A correlation in the Ising ferromagnet on the bilayer Lieb lattice

The infinite bilayer Lieb lattice has sites A to F in each cell (x,y). The bonds are A–B, A–C, A–C(−1,0), A–E, A–E(0,−1), B–D, B–D(−1,0), B–F, B–F(0,−1), C–D, E–F and their translates, where a bare letter means cell 0. Each site has a spin + or −, and δᵢⱼ is 1 for equal spins and 0 otherwise. The Boltzmann weight has a factor (3/2)^δᵢⱼ for each bond. Up to a shift of the energy's zero, that is H = −ΣJσᵢσⱼ with βJ = 0.203. Bound ⟨δᵢⱼ⟩ on sites B and C, averaged over the lattice's symmetries, in any periodic Gibbs state.

Bounds are rounded outwards (lower ones down, upper ones up), and the gaps between them come from the printed numbers.

Averaging over lattice symmetries and reversing all spins keeps a state Gibbs. In a Gibbs state any finite set of free sites has Boltzmann probabilities given its boundary (the Dobrushin–Lanford–Ruelle equations), but the boundary's distribution is unknown. So any quantity's average lies between its least and greatest conditional mean, and terms that average to zero by symmetry may be added to it first. The tables give these conditional means, with one boundary state for each distinct row of means, and in each ⟨X⟩ is the wanted average.

Let site 0 = A be free, with the boundary 1 = B, 2 = C, 3 = C(−1,0), 4 = E, 5 = E(0,−1). Take X = (δ₁₂ + δ₁₃ + δ₁₄ + δ₁₅)/4.
boundary | odds +:− | X
+++++ | 243:32 | 1
++++− | 27:8 | 3/4
+++−− | 3:2 | 1/2
++−−− | 2:3 | 1/4
+−−−− | 8:27 | 0
X is least at +−−−−, so ⟨X⟩ ≥ 0. X is greatest at +++++, so ⟨X⟩ ≤ 1.

Let sites 0 = C(−1,0) and 1 = A be free, with the boundary 2 = A(−1,0), 3 = D(−1,0), 4 = B, 5 = C, 6 = E, 7 = E(0,−1). Take X = δ₀₄, Y = δ₂₃, V = (δ₁₃ + δ₂₃ + δ₄₅ + δ₄₆ + δ₄₇)/5 and W = δ₁₃. By symmetry ⟨X⟩ = ⟨Y⟩, ⟨X⟩ = ⟨V⟩ and ⟨W⟩ = ⟨Y⟩.
boundary | odds ++:+−:−+:−− | X | Y | V | W | X − (5/22)(X − Y) + (5/36)(X − V) + (1/34)(W − Y) | X + (1/6)(X − Y) + (2/9)(X − V) + (1/21)(W − Y)
++++++ | 729:96:216:64 | 165/221 | 1 | 0.971 | 189/221 | 0.769 | 0.648
+++++− | 81:24:24:16 | 21/29 | 1 | 108/145 | 21/29 | 0.776 | 0.660
++++−− | 27:18:8:12 | 9/13 | 1 | 33/65 | 7/13 | 0.774 | 0.660
+++−−− | 54:81:16:54 | 27/41 | 1 | 11/41 | 14/41 | 0.771 | 0.657
++−+++ | 81:24:24:16 | 8/29 | 1 | 10/29 | 21/29 | 0.423 | 0.127
++−++− | 27:18:8:12 | 4/13 | 1 | 33/65 | 7/13 | 0.424 | 0.126
++−+−− | 54:81:16:54 | 14/41 | 1 | 137/205 | 14/41 | 0.426 | 0.128
++−−−− | 216:729:64:486 | 110/299 | 1 | 0.8375 | 56/299 | 0.422 | 0.119
+−++++ | 243:32:162:48 | 55/97 | 0 | 307/485 | 16/97 | 0.434 | 0.655
+−+++− | 27:8:18:12 | 7/13 | 0 | 6/13 | 4/13 | 0.436 | 0.660
+−++−− | 3:2:2:3 | 1/2 | 0 | 3/10 | 1/2 | 0.429 | 0.652
+−+−−− | 12:18:8:27 | 6/13 | 0 | 9/65 | 9/13 | 0.422 | 0.643
+−−+++ | 27:8:18:12 | 6/13 | 0 | 4/65 | 4/13 | 0.4212 | 0.642
+−−+−− | 12:18:8:27 | 7/13 | 0 | 7/13 | 9/13 | 0.436 | 361/546
+−−−−− | 48:162:32:243 | 55/97 | 0 | 372/485 | 81/97 | 0.435 | 0.657
X − (5/22)(X − Y) + (5/36)(X − V) + (1/34)(W − Y) is least at +−−+++, so ⟨X⟩ ≥ 0.4212. X + (1/6)(X − Y) + (2/9)(X − V) + (1/21)(W − Y) is greatest at +−−+−−, so ⟨X⟩ ≤ 361/546.

Let sites 0 = C(−1,0), 1 = D(−1,0) and 2 = A be free, with the boundary 3 = A(−1,0), 4 = B(−1,0), 5 = B, 6 = C, 7 = E, 8 = E(0,−1). Take X = δ₀₄, Y = δ₂₅, V = δ₃₄ and W = (δ₀₅ + δ₁₂ + δ₁₃ + δ₅₆ + δ₅₇ + δ₅₈)/6. By symmetry ⟨Y⟩ = ⟨V⟩ and ⟨X⟩ = ⟨W⟩.
boundary | X | Y | V | W | X + (3/14)(Y − V) + (1/13)(X − W) | X + (2/9)(Y − V) + (1/3)(X − W)
++++++ | 55/79 | 2349/2765 | 1 | 7019/8295 | 0.652 | 5083/8295
+++++− | 49/73 | 261/365 | 1 | 0.665 | 0.611 | 0.610
++++−− | 7/11 | 29/55 | 1 | 79/165 | 0.547 | 0.584
+++−−− | 3/5 | 58/175 | 1 | 51/175 | 0.480 | 0.554
++−+++ | 7/11 | 16/55 | 1 | 13/55 | 0.515 | 0.612
++−++− | 3/5 | 12/25 | 1 | 61/150 | 0.503 | 0.549
++−+−− | 9/16 | 27/40 | 1 | 277/480 | 0.492 | 0.485
++−−−− | 63/118 | 243/295 | 1 | 0.747 | 0.480 | 0.424
+−++++ | 28/83 | 351/415 | 0 | 327/415 | 0.484 | 0.375
+−+++− | 4/11 | 39/55 | 0 | 203/330 | 0.496 | 0.437
+−++−− | 2/5 | 13/25 | 0 | 11/25 | 0.508 | 0.502
+−+−−− | 7/16 | 13/40 | 0 | 127/480 | 0.520 | 0.567
+−−+++ | 2/5 | 52/175 | 0 | 103/525 | 0.47935 | 0.534
+−−++− | 7/16 | 39/80 | 0 | 91/240 | 0.546 | 0.565
+−−+−− | 49/103 | 351/515 | 0 | 0.562 | 0.615 | 0.598
+−−−−− | 55/109 | 0.8280 | 0 | 0.7417 | 0.664 | 0.610
X + (3/14)(Y − V) + (1/13)(X − W) is least at +−−+++, so ⟨X⟩ ≥ 0.4793. X + (2/9)(Y − V) + (1/3)(X − W) is greatest at ++++++, so ⟨X⟩ ≤ 5083/8295.

Using every such identity gives a linear program for the boundary states' probabilities. Each row below adds one set of free sites, which replaces any that it contains. Gaps are relative to |⟨δᵢⱼ⟩ − 1/2|, the distance from random states, which is 0.0465 at the last row's midpoint.
region added | unknowns | ⟨δᵢⱼ⟩ ≥ | ⟨δᵢⱼ⟩ ≤ | gap | time
each single site | 9 | 0.162 | 0.864 | 1510% | 0.01 s
C, D | 11 | 0.424 | 0.658 | 503% | <0.01 s
C(−1,0), A | 29 | 0.426 | 0.655 | 492% | 0.02 s
A, B | 51 | 0.426 | 0.654 | 490% | 0.03 s
C(−1,0), D(−1,0), A | 46 | 0.508 | 0.584 | 163% | 0.02 s
C(−1,0), A, C | 76 | 0.509 | 0.581 | 155% | 0.04 s
C(−1,0), D(−1,0), A, C | 70 | 0.516 | 0.576 | 129% | 0.03 s
C(−1,0), D(−1,0), A, C, D | 52 | 0.518 | 0.576 | 125% | 0.02 s
C(−1,0), D(−1,0), A, B, C, D | 34 | 0.518 | 0.572 | 116% | 0.01 s
E(0,−1), C(−1,0), D(−1,0), A, B, C, D | 80 | 0.535 | 0.558 | 49% | 0.09 s

In row 10, the range is [0.511, 0.602] from one region and its own symmetries alone, the same with identities between single sites and [0.535, 0.558] with those between pairs. The largest shifts, in total variation, that each neighbour alone can cause in a site's distribution sum to as much as 5×1/5 = 1.00, so Dobrushin's criterion does not apply. With the weight (3/2)^(δᵢⱼ) changed to w^(δᵢⱼ), row 10 gives [0.504, 0.505] at w = 8/7, [0.511, 0.515] at w = 5/4, [0.593, 0.716] at w = 2 and [0.673, 0.931] at w = 3.